A spin-1 Coulomb problem with Weyl spin–orbit coupling

In effective atomic units, H = ½p² + 0.2S·p − 1/r, with spin-1 matrices S. Enclose E, the lowest level with total angular momentum J = 1, in the 3D continuum.

Bounds are rounded outwards (lower ones down, upper ones up), and each ε up to which W ≥ 0 is proved is rounded down. Gaps and percentages come from the printed numbers.

Without the attraction, H₀ has the lowest band ½p² − √((0.2p_x)² + (0.2p_y)² + (0.2p_z)²). Its minimum is at |p| = 0.2, where the energy is E₀ = −0.2²/2 = −0.02.

Absorbing the coupling into a matrix gauge field costs at most (0.04 + 0.04)/2, so the diamagnetic inequality gives E ≥ −0.5 − 0.04 = −0.54. Giving 0.415p² to the attraction puts its lowest level in this sector, n = 1, at −0.5/0.83. Then the band of H₀ − 0.415p² starts at −0.2²/0.34 = −2/17. Together, E ≥ −0.7201. From above, the trial function e^(−λr) with nℓ = 1s has ⟨H⟩ = 0.5λ² − λ, and λ = 1 gives E ≤ −0.5.

To prove E ≥ ε, show that H − ε has no negative eigenvalue. For a share t of the kinetic energy, write H − ε = [t(p² + λ²)/2 − 1/r] + W. The bracket is diagonal in the Sturmians, which are Coulomb functions with the common exponent λ and ⟨1/r⟩ = 1, here times i^ℓ. Its entries are tλn − 1, with n = radial nodes + ℓ + 1, so only the first few are negative. If W ≥ 0, then W ≥ WP(PWP)⁻¹PW for any projector P (Aronszajn), and with P on a few Sturmians that leaves a finite matrix. For one function φ, with w = ⟨s, Wφ⟩ on each Sturmian s, the determinant changes sign, so that one negative eigenvalue is lifted, if ⟨φ, Wφ⟩ + Σw²/(tλn − 1) < 0. Sturmians left out of a table have w = 0.

Take t = 0.84, λ = 1 and ε = −0.5471. Then the band of H₀ − 0.42p² starts at −0.2²/0.32 = −0.125. That is at least ε + tλ²/2 = −0.1271, so W ≥ 0. For the single Sturmian φ with nℓ = 1s,
  Wφ = [0.16/r + 0.0471 + 0.2S·p]φ.
The table has each operator's element between s and φ at λ = 1. By scaling, w is their sum with the weights 0.0471 and 0.2, plus 0.16 for s = φ.
s (nℓ) | overlap | S·p | w | tλn − 1 | w²/(tλn − 1)
1s | 1 | 0 | 0.20710 | −0.16 | −0.26807
2s | −√2/2 | 0 | −0.033305 | 0.68 | 0.00163
2p | 0 | −1 | −0.20000 | 0.68 | 0.058824
The last column and ⟨φ, Wφ⟩ = 0.20710 add up to −5.2e-4 < 0. That lifts the bracket's only negative entry, so E ≥ −0.5471.

A mixture φ = Σ c·s does better, at t = 0.75, λ = 1.1 and ε = −0.54. Then the band of H₀ − 0.375p² starts at −0.2²/0.5 = −0.08. That covers ε + tλ²/2 = −0.08625. With ⟨X⟩ for ⟨s, Xφ⟩ at λ = 1.1,
  w = ⟨s, Wφ⟩ = 0.275·n·c − 0.065⟨1⟩ + 0.2⟨S·p⟩.
s (nℓ) | c | ⟨1⟩ | ⟨S·p⟩ | w | tλn − 1 | w²/(tλn − 1)
1s | 20 | 18.825 | −3.0000 | 3.6764 | −0.175 | −77.234
2s | −1 | −14.6747 | 0 | 0.40386 | 0.65 | 0.251
2p | 3 | 5.4545 | −20.000 | −2.7045 | 0.65 | 11.253
3s | 0 | 1.11340 | 1.73205 | 0.27404 | 1.475 | 0.0509
3p | 0 | −2.7273 | 1.4142 | 0.46011 | 1.475 | 0.144
3d | 0 | 0 | −3.8730 | −0.77460 | 1.475 | 0.407
Here Σ cw = 65.01 and the last column sums to −65.13. Their total is negative, so E ≥ −0.54.

Now P takes all Sturmians with n ≤ N. The upper bound is Rayleigh–Ritz's in the same shells, with its own λ, and both are checked in interval arithmetic.
N | functions | λ | t | lower | upper | gap/binding | seconds, given λ
1 | 1 | 1 | 0.84 | −0.5468 | −0.500 | 0.090 | 0.007
2 | 3 | 1 | 0.835 | −0.53940 | −0.5378 | 0.0031 | 0.009
3 | 6 | 1 | 0.835 | −0.5392455 | −0.539230 | 3.0e-5 | 0.009
5 | 12 | 1 | 0.83 | −0.5392436886 | −0.5392436855 | 6.0e-9 | 0.007
The binding energy obeys 0.5192436855 ≤ E₀ − E ≤ 0.5192436886, and relative gaps use its lower end. The earlier lower bounds fall short of the best upper one by 0.15% (diamagnetic inequality), 35% (shared kinetic energy), 1.5% (one-function projection) and 0.15% (mixture).

Perturbation theory from −1/2 adds −0.04 (ℓ = 1) at second order. Its total, −0.540000, is below the best lower bound by 0.15% of the binding energy.

At N = 3 and λ = 1, a small t leaves more Sturmians with tλn < 1, and a large t makes W ≥ 0 fail sooner:
t | 1/(tλ) | W ≥ 0 is proved up to ε = | lower
0.08 | 12.5 | −0.0618 | none found
0.2 | 5.00 | −0.1250 | none found
0.5 | 2.00 | −0.2900 | −0.539270
0.835 | 1.20 | −0.5388 | −0.5392455
0.91 | 1.10 | −0.6773 | −0.678

The best Ritz function's moments (uncertified), with the first trial's in brackets, are ⟨1/r⟩ ≈ 1.00 (1.00), ⟨r⟩ ≈ 1.50 (1.50) and ⟨S·p⟩ ≈ −0.385 (0). The weights of ℓ = 0, 1 and 2 are 0.9296, 0.0689 and 0.0015.

Varying a factor on the coupling:
factor | E₀ | binding at least | at most
0.3 | −0.0018 | 0.50179 | 0.50180
0.7 | −0.0098 | 0.50961 | 0.50962
1 | −0.02 | 0.51924 | 0.51925
1.4 | −0.0392 | 0.53644 | 0.53645

The sector's lowest level of H + gS·p is concave in g, and its slope is the mean ⟨S·p⟩. So the chords between lower bounds at ±g and E ≤ −0.5392436855 enclose that mean.
g | lower at g | lower at −g | mean ≥ | ≤
0.06 | −0.5655198828 | −0.5194131638 | −0.44 | −0.33
0.006 | −0.5415876288 | −0.5369642450 | −0.391 | −0.379
0.0006 | −0.5394751867 | −0.5390128355 | −0.3859 | −0.3847